Consistent marginals for the spin-½ XXZ comb

Each cell n ∈ ℤ has spins aₙ and bₙ of length ½ (ħ = 1), and

H = Σₙ [aˣₙaˣₙ₊₁ + aʸₙaʸₙ₊₁ + 3 aᶻₙaᶻₙ₊₁ + 0.5 (aˣₙbˣₙ + aʸₙbʸₙ) + 1.5 aᶻₙbᶻₙ].

Bound the ground-state energy per cell, e, by requiring a cluster's density matrix to look translation invariant.

Gaps and percentages come from the printed, rounded numbers, unless stated otherwise.

On the consecutive sites a₁, b₁, a₂, b₂, a₃ (written a₁…a₃), sharing each term equally among its copies gives

K = (1/2) (aˣ₁aˣ₂ + aʸ₁aʸ₂ + aˣ₂aˣ₃ + aʸ₂aʸ₃) + (3/2) (aᶻ₁aᶻ₂ + aᶻ₂aᶻ₃) + (1/4) (aˣ₁bˣ₁ + aʸ₁bʸ₁ + aˣ₂bˣ₂ + aʸ₂bʸ₂) + (3/4) (aᶻ₁bᶻ₁ + aᶻ₂bᶻ₂),

whose translates add up to H. The sectors of K begin at −1.2522 for total Sᶻ = ±½ (10 states), −0.881 for ±3/2 (5) and 1.125 for ±5/2 (1). So e ≥ −1.2522 (bounds are verified and rounded outwards). Averaged over translations, the true state has the same reduced density matrix (marginal) on a₁b₁a₂ and a₂b₂a₃, and minimizing ⟨K⟩ under that condition raises the bound to −1.2109. To see what matters, each row below requires one more operator to have the same mean on all its copies in the cluster. Each was picked for its gain and simplicity, from up to 13 tried at that step.

operator | copies' means in the previous optimal density matrix | e ≥ | part of the full gain so far | lost if only this row is dropped (from unrounded values)
aᶻₙbᶻₙ | −0.239, −0.207 | −1.2355 | 40% | 70%
bᶻₙaᶻₙ₊₁ | 0.198, 0.232 | −1.2120 | 97% | 47%
aˣₙbˣₙ + aʸₙbʸₙ | −0.131, −0.108 | −1.2114 | 99% | 1%

The multipliers of these conditions add terms that cancel between translates. Rounded, they give the certificate

K′ = 0.5 (aˣ₁aˣ₂ + aʸ₁aʸ₂) + 0.5 (aˣ₂aˣ₃ + aʸ₂aʸ₃) + 1.5 aᶻ₁aᶻ₂ + 1.5 aᶻ₂aᶻ₃ + 0.2 (aˣ₁bˣ₁ + aʸ₁bʸ₁) + 0.3 (aˣ₂bˣ₂ + aʸ₂bʸ₂) − aᶻ₁bᶻ₁ + 2.5 aᶻ₂bᶻ₂ − 1.1 bᶻ₁aᶻ₂ + 1.1 bᶻ₂aᶻ₃.

The sectors of K′ begin at −1.2115 for total Sᶻ = ±½, −1.208 for ±3/2 and 1.125 for ±5/2. So e ≥ −1.2115. The last row's −1.2114 uses the multipliers before rounding, and the full −1.2109 uses all the conditions, in separate certificates.

On b₁…a₄, equal shares give −1.2522, and equal marginals on b₁…a₃ and b₂…a₄ give −1.2050.

operator | copies' means in the previous optimal density matrix | e ≥ | part of the full gain so far | lost if only this row is dropped (from unrounded values)
aᶻₙbᶻₙ | −0.239, −0.207 | −1.2355 | 35% | 8%
bᶻₙaᶻₙ₊₁ | 0.00, 0.20, 0.23 | −1.2120 | 85% | 38%
bˣₙaˣₙ₊₁ + bʸₙaʸₙ₊₁ | 0.000, 0.031, 0.030 | −1.2093 | 91% | 2%
aˣₙaˣₙ₊₁ + aʸₙaʸₙ₊₁ | −0.111, −0.130 | −1.2088 | 92% | 3%
aᶻₙaᶻₙ₊₁ | −0.232, −0.225 | −1.2066 | 97% | 6%
bᶻₙaᶻₙ₊₂ | −0.220, −0.225 | −1.20611 | 98% | 2%
aˣₙbˣₙ + aʸₙbʸₙ | −0.115, −0.096 | −1.2053 | 99% | 2%

Rounded, the multipliers of these conditions give

K″ = 0.7 (aˣ₂aˣ₃ + aʸ₂aʸ₃) + 0.3 (aˣ₃aˣ₄ + aʸ₃aʸ₄) + 0.6 aᶻ₂aᶻ₃ + 2.4 aᶻ₃aᶻ₄ + 0.1 (aˣ₂bˣ₂ + aʸ₂bʸ₂) + 0.4 (aˣ₃bˣ₃ + aʸ₃bʸ₃) − 0.3 aᶻ₂bᶻ₂ + 1.8 aᶻ₃bᶻ₃ + 0.05 bᶻ₁aᶻ₂ − 1.5 bᶻ₂aᶻ₃ + 1.45 bᶻ₃aᶻ₄ − 0.25 (bˣ₁aˣ₂ + bʸ₁aʸ₂) + 0.1 (bˣ₂aˣ₃ + bʸ₂aʸ₃) + 0.15 (bˣ₃aˣ₄ + bʸ₃aʸ₄) + 0.6 bᶻ₁aᶻ₃ − 0.6 bᶻ₂aᶻ₄.

The sectors of K″ begin at −1.199 for total Sᶻ = 0, −1.2057 for ±1, −0.998 for ±2 and 1.125 for ±3. So e ≥ −1.2057. The last row's −1.2053 uses the multipliers before rounding, and the full −1.2050 uses all the conditions, in separate certificates.

Matrix-product states of bond dimension χ give e ≤ −1.19913 (χ = 2), −1.19978 (χ = 4) and −1.19981 (χ = 8 to 32). The best product state found has −1.12500, so the correlation energy is about 0.07481. The table's three lower bounds impose no condition, equal means for the terms of H, and equal marginals. The gap from the third to −1.19981 is given relative to the correlation energy.

best cluster tried of each length | states | no condition | terms of H | marginals | gap | time
a₁b₁a₂ | 8 | −1.404 | −1.404 | −1.404 | 273% | 0.03 s
a₁…b₂ | 16 | −1.404 | −1.404 | −1.404 | 273% | 0.04 s
a₁…a₃ | 32 | −1.2522 | −1.229 | −1.2109 | 15% | 0.06 s
b₁…a₄ | 64 | −1.2522 | −1.229 | −1.2050 | 6.9% | 0.09 s
a₁…a₄ | 128 | −1.234 | −1.2078 | −1.2029 | 4.1% | 0.1 s
a₁…b₄ | 256 | −1.231 | −1.2077 | −1.2029 | 4.1% | 0.4 s
a₁…a₅ | 512 | −1.225 | −1.2021 | −1.20006 | 0.33% | 3 s

Hence −1.20006 ≤ e ≤ −1.19981. The lower bound comes from the marginals on a₁…a₅, by a separate certificate that is not printed. On a₁…a₅, operators outside H close 89% of the gap left at −1.2021.

uncertified mean | optimum on 5 spins | on 9 | trial state
aˣₙaˣₙ₊₁ + aʸₙaʸₙ₊₁ | −0.125 | −0.105 | −0.105
aᶻₙaᶻₙ₊₁ | −0.227 | −0.232 | −0.232
aˣₙbˣₙ + aʸₙbʸₙ | −0.116 | −0.085 | −0.083
aᶻₙbᶻₙ | −0.231 | −0.238 | −0.238
bᶻₙaᶻₙ₊₁ | 0.221 | 0.231 | 0.231

The optimum has entropy 1.00 bits on a₁…a₃ but 1.27 on a₁b₁a₂, a drop that no translation-invariant state can have. On a₁…a₅ the drop is 0.095 bits.

With coefficient g on O = aᶻₙbᶻₙ, equal marginals within a₁…b₄ and freshly optimized trial states with χ ≤ 16 give:

g | e ≥ | e ≤ | product state | gap | ⟨O⟩ at the optimum | in the trial state
0.375 | −0.954 | −0.936 | −0.844 | 20% | −0.182 | −0.228
0.75 | −1.0306 | −1.0229 | −0.9375 | 9.0% | −0.220 | −0.233
1.5 | −1.2029 | −1.19981 | −1.12500 | 4.1% | −0.236 | −0.238
2.25 | −1.3816 | −1.3797 | −1.3125 | 2.8% | −0.240 | −0.241
3 | −1.5629 | −1.5615 | −1.5000 | 2.3% | −0.243 | −0.243